A one-dimensional cluster A₂B with contact forces

The real line holds two bosons A of mass 1 and one particle B of mass 1. H = Σpᵢ²/2mᵢ + Σgᵢⱼδ(xᵢ − xⱼ) over three pairs (ħ = 1), where g(AA) = −2 and g(AB) = −1. Is A₂B stable, and where is the bottom E of its spectrum?

Decimal bounds, including those on the margin of stability, are rounded outwards (lower ones down, upper ones up). Percentages come from the printed bounds.

A pair of reduced mass μ has the cusp exp(−κ|x|), with κ = −μg: κ(AA) = 2 × 1/2 = 1 and κ(AB) = 1 × 1/2 = 1/2. So A₂ is bound at −½ × 1 × 2 = −1 and AB is bound at −½ × 1/2 × 1 = −1/4.

Hall–Post: the internal kinetic energy is the sum of the pairs' relative ones with weights (mᵢ + mⱼ)/3, and each weight divides that pair's energy. That gives E ≥ −1/(2/3) − 2 × (1/4)/(2/3) = −9/4 = −2.2500.

Barta: E is at least the least Hψ/ψ of any positive ψ. The product ψ of the three cusps cancels every δ, and decays in each gap at the rate a = Σκ of the pairs spanning it. With vᵢ = −∂ᵢ ln ψ/mᵢ, the two orderings up to reflection have
ordering | a | v | Hψ/ψ = −Σ½mv² | probability
AAB | 3/2, 1 | −3/2, 1/2, 1 | −9/8 − 1/8 − 1/2 = −7/4 | 3/4
ABA | 3/2, 3/2 | −3/2, 0, 3/2 | −9/8 − 9/8 = −9/4 | 1/4
The least value, in ABA, proves E ≥ −9/4 = −2.2500. The probabilities go as 1/Πa, halved for ABA with no separate mirror image, and averaging gives E ≤ −15/8 = −1.8750.

The v need not be a gradient. Squaring ∂ᵢ + mᵢvᵢ proves E ≥ −max Σ½mv² whenever the separation speeds of two neighbours, before and after their exchange, add up to at least −2g: 4 for AA and 2 for AB. The optimum rounds to this, with v reversed and negated in mirror images.
ordering | v | Σ½mv²
AAB | −1.54, 0.46, 1.09 | 1.88565
ABA | −1.37, 0, 1.37 | 1.8769
In AAB, for instance, AA has 2 × 2 = 4 and AB has 0.63 + 1.37 = 2 with ABA. Hence E ≥ −1.88565.

For an upper bound, let the rate in a gap depend freely on the two groups that it separates: a = 1.5 for A–AB and 1.1 for B–A₂.
ordering | probability | v | Σ½mv² | contacts Σga
AAB | 0.7317 | −1.5, 0.4, 1.1 | 1.810 | −3 − 1.1 = −4.1
ABA | 0.2683 | −1.5, 0, 1.5 | 2.250 | −1.5 − 1.5 = −3
The unrounded entries give E ≤ −1.8768, and sums of 3, 8 and 24 such functions, with identical particles told apart and then symmetrized, give −1.8788, −1.8799 and −1.8800 (0.28 s).

Against E ≤ −1.8800, relative gaps are 20% for Hall–Post, 20% for Barta and 0.17% for the unrounded v, whose bound is −1.8832 (4 ms). Uncertified, the optimum's multipliers (and the trial state) give probability 0.717 (0.730) to AAB and 0.283 (0.270) to ABA, while ⟨δ⟩ is 1.11 (1.10) for AA and 0.78 (0.78) for AB.

Thresholds are −1 for B + A₂ and −1/4 for A + AB. So A₂B is stable, by at least 0.8800 and at most 0.8832, against B + A₂.